Weighted cluster bounds for the symmetric periodic Anderson model on the chain at n = 2

Spin-½ electrons move on an infinite one-dimensional lattice. Each site i also has a second orbital, labelled i′. The bonds are j–(j+1). Each site has two bonds.

  H = −Σ_bonds t T_ij + Σ_sites [(U₂/2) q_i′² − v T_ii′],

with T_ij = Σ_σ (c†_iσ c_jσ + h.c.) and q_i = n_i − 1. Here t = 1, U₂ = 8 and v = 0.5. There are n = 2 electrons per site, and e is the ground-state energy per site. How well do clusters of 2 to 4 sites, and stars, bound e from below?

Bounds are rounded outwards (lower ones down, upper ones up), and levels are rounded down unless marked “about”. Unless stated otherwise, gaps and percentages come from the printed numbers.

Single bonds. Sharing each site's terms equally among its bonds writes H as a sum of two-site operators h.
  1 per cell: h = −T_12 − 0.25(T_11′ + T_22′) + 2(q_1′² + q_2′²). With N = 0 to 8 electrons the lowest levels are 4, 2.5 − 0.25√5 ≥ 1.9409, −0.0820, −1.1363, −2.0434, −1.1363, −0.0820, 2.5 − 0.25√5 ≥ 1.9409 and 4.
The minima add, so e ≥ −2.0434.

Stars. Give each site its own terms and half of each of its bonds. Its neighbours then enter through a single orbital 2, with hopping ½√(Σt²).
  Σt² = 2 × 1², so h = −√0.5 T_12 − 0.5 T_11′ + 4 q_1′², with lowest levels 4, −0.0635, −0.8609, −1.4699, −0.8609, −0.0635 and 4 for N = 0 to 6.
So e ≥ −1.4699.

Upper bounds come from trial states. Uncorrelated sites, filled at random so as to minimize just the on-site terms, have energy about −0.2361. A Hartree–Fock state in a doubled cell (local spins up to 0.49 per orbital, hardly any net spin) gives e ≤ −1.3242. Matrix-product states of bond dimension 16, 40 and 100 give e ≤ −1.3186, −1.3249 and −1.3255. A gap is the distance from a lower bound to −1.3255, relative to the energy −0.2361 + 1.3255 = 1.0894 gained over the uncorrelated sites.

Anderson's clusters. Averaging a ground state over the lattice's symmetries keeps its energy and gives equivalent terms equal means. So if a cluster operator h has the same total coefficient, for each type of term, as one cell of H, then e = ⟨h⟩, which is at least the lowest level λ of h over all sectors of particle number and Sᶻ. Particle–hole symmetry makes a chemical potential unnecessary. A cluster's means refer to the lowest state of h, or to a mixture if there are several. The table gives the lower bound on e when each total is shared equally, and when the shares are optimized.
row | sites | bonds | largest sector | equal weights | optimized | gap | seconds
(a) | 0 1 2 | 2 | 400 | −1.5034 | −1.4699 | 13% | 0.3
(b) | 0 1 2 3 | 3 | 4900 | −1.5398 | −1.4638 | 13% | 9
With equal weights (b) loses to some smaller cluster. Optimized, (a) with 3 sites beats every equal-weight row.

Number the sites as listed, from 1. Row (a) has bonds 12 23. In its certificate, h is the sum over rows of the coefficient times the average of the operators.
operators | equal share | mean at equal shares (uncertified) | optimized coefficient, rounded
T_ii′, total −0.5:
  T_11′, T_33′ | 2/3 | 0.45 | 0
  T_22′ | 1/3 | 0.17 | −0.5
q_i′², total 4:
  q_1′², q_3′² | 2/3 | 0.03 | 0
  q_2′² | 1/3 | 0.01 | 4
The terms that leave no choice add −(T_12 + T_23)/2.
With 0, 1, 2, … electrons the lowest levels are about 4.00, −0.06, −0.86, −1.470, −1.470, −1.470, −1.470, −1.470, −1.470, −1.470, −0.86, −0.06, 4.00. The proved minimum gives e ≥ −1.4699. Equal weights let ⟨T_11′⟩ exceed ⟨T_22′⟩ by 0.28, and the optimum brings both to about 0.23.

Reweighting (a) gains 0.0335, or 19% of its gap at equal weights. By the unrounded bounds of separate runs, reweighting only T_ii′ gives 49% of that gain and only q_i′² gives 20%.

The gap 0.1444 of (a) splits among the terms of H by the difference of their uncertified means:
term | coefficient per site | mean in the bound | in the best trial state | part of the gap
T_ii′ | −0.5 | 0.2327 | 0.2262 | 0.003
T_ij | −1 | 1.4023 | 1.2574 | 0.145
q_i′² | 4 | 0.0122 | 0.0112 | −0.004

Result: −1.4638 ≤ e ≤ −1.3255, a gap of 13%. The lower bound comes from row (b), by a separate certificate that is not shown.